The transverse-field Ising model on a 10-site fragment of the body-centred cubic lattice, at Γ = 1

With Pauli matrices on 10 sites, H = C − Γ Σ Xᵢ and C = Σ J ZᵢZⱼ over 14 bonds:
J = 1 on 1–7, 2–4, 3–7, 4–8, 4–10, 7–9
J = −1 on 1–4, 1–6, 2–5, 2–7, 4–9, 5–10, 6–9, 7–10
Bound the lowest energy E₀.

Bounds are rounded outwards (lower ones down, upper ones up), and the values g(b) are rounded down before they are summed. Errors come from the printed bounds.

C is least, −14, in 2 configurations, such as {1,3,4,6,9} down. So −14 − 10×1 = −24 ≤ E₀ ≤ −14. Give each site half of its bonds' energy, of size at most ½Σ|J|. Xᵢ anticommutes with that, so E₀ ≥ −2×√(1² + 0.5²) − 2×√(1² + 1²) − 4×√(1² + 1.5²) − 2×√(1² + 2.5²) ≥ −17.661.

No off-diagonal element is positive, so E₀ ≥ min Hψ/ψ over configurations, for any ψ > 0 (Barta). Take ψ = r^(C/2) with r = 0.691. If flipping site i raises C by 2bᵢ, then Hψ/ψ = Σ g(bᵢ) with g(b) = −b/2 − 0.691ᵇ, which is at least −2.658 at b = 5, −1.83 at 3, −1.478 at 2, −1.191 at 1, −1 at 0, −0.948 at −1, −1.095 at −2, −1.531 at −3, −3.848 at −5. The worst configuration at each value of C:
C | configurations | down spins of the worst | Hψ/ψ
−14 | 2 | {1,3,4,6,9} | 2g(5) + 4g(3) + 2g(2) + 2g(1) ≥ −17.974
−12 | 4 | {1,4,6,9} | g(5) + 5g(3) + 2g(2) + g(1) + g(−1) ≥ −16.903
−10 | 6 | {1,3,4,9} | 2g(5) + 2g(3) + g(2) + 4g(1) + g(−2) ≥ −16.313
−8 | 24 | {1,3,4,6} | 5g(3) + g(2) + 2g(1) + g(0) + g(−3) ≥ −15.541
−6 | 50 | {1,4,6} | 4g(3) + g(2) + 2g(1) + g(0) + g(−1) + g(−3) ≥ −14.659
−4 | 92 | {1,3,6,9} | g(5) + 2g(2) + 5g(1) + g(−1) + g(−5) ≥ −16.365
−2 | 198 | {1,6,9} | g(3) + 2g(2) + 4g(1) + 2g(−1) + g(−5) ≥ −15.294
0 | 272 | {1,3,9} | g(5) + g(2) + 3g(1) + 3g(−1) + g(−2) + g(−5) ≥ −15.496
2 | 198 | {1,9} | g(3) + g(2) + 2g(1) + 4g(−1) + g(−2) + g(−5) ≥ −14.425
4 | 92 | {1,3,5,9} | g(5) + g(1) + 5g(−1) + 2g(−2) + g(−5) ≥ −14.627
6 | 50 | {1,3,6,7,9} | 2g(2) + 6g(−1) + 2g(−5) ≥ −16.34
8 | 24 | {1,7,9} | g(2) + g(1) + 3g(−1) + g(−2) + 3g(−3) + g(−5) ≥ −15.049
10 | 6 | {1,3,7,9} | g(2) + 4g(−1) + g(−2) + 2g(−3) + 2g(−5) ≥ −17.123
12 | 4 | {1,5,7,9} | g(1) + g(−1) + 2g(−2) + 5g(−3) + g(−5) ≥ −15.832
14 | 2 | {1,3,5,7,9} | 2g(−1) + 2g(−2) + 4g(−3) + 2g(−5) ≥ −17.906
So Barta's bound is E₀ ≥ −17.974.

The eigenvector certifies −16.22188 ≤ E₀ ≤ −16.22187. It has mean X ≈ 0.43, and weight ≈ 0.55 on the 2 minima of C. Optimized Barta and Rayleigh bounds, with sizes counted after symmetry, and errors from that upper end relative to the 2.22187 that it gains below −14:
  log ψ ∝ C (1 parameter): −17.967 (79%) and −15.922 (13%)
  a weight per bond (4 parameters): −17.506 (58%) and −15.939 (13%)
  + ZᵢZⱼ at distance 2 (11 parameters): −16.533 (14%) and −16.127 (4.3%)
  + all ZᵢZⱼ (17 parameters): −16.434 (9.5%) and −16.153 (3.1%)
  + any function of each bᵢ (21 parameters, 0.1 s): −16.295 (3.3%) and −16.209 (0.58%)
Minimizing ⟨H⟩ subject only to ⟨O†O⟩ ≥ 0 needs no enumeration. It gives −16.461 (11%; 55 moments) with O spanned by 1 and single Paulis, −16.461 (11%; 94 moments) with bond ZZ too and −16.238 (0.73%; 412 moments, 0.5 s) with all bond strings.

The two simple lower bounds at other fields, each retuned:
Γ | anticommutation ≥ | r | Barta ≥ | E₀ ≤
0.25 | −14.29 | 0.494 | −14.51 | −14.14
3 | −33.64 | 0.8541 | −33.72 | −31.34
10 | −101.19 | 0.9515 | −101.20 | −100.35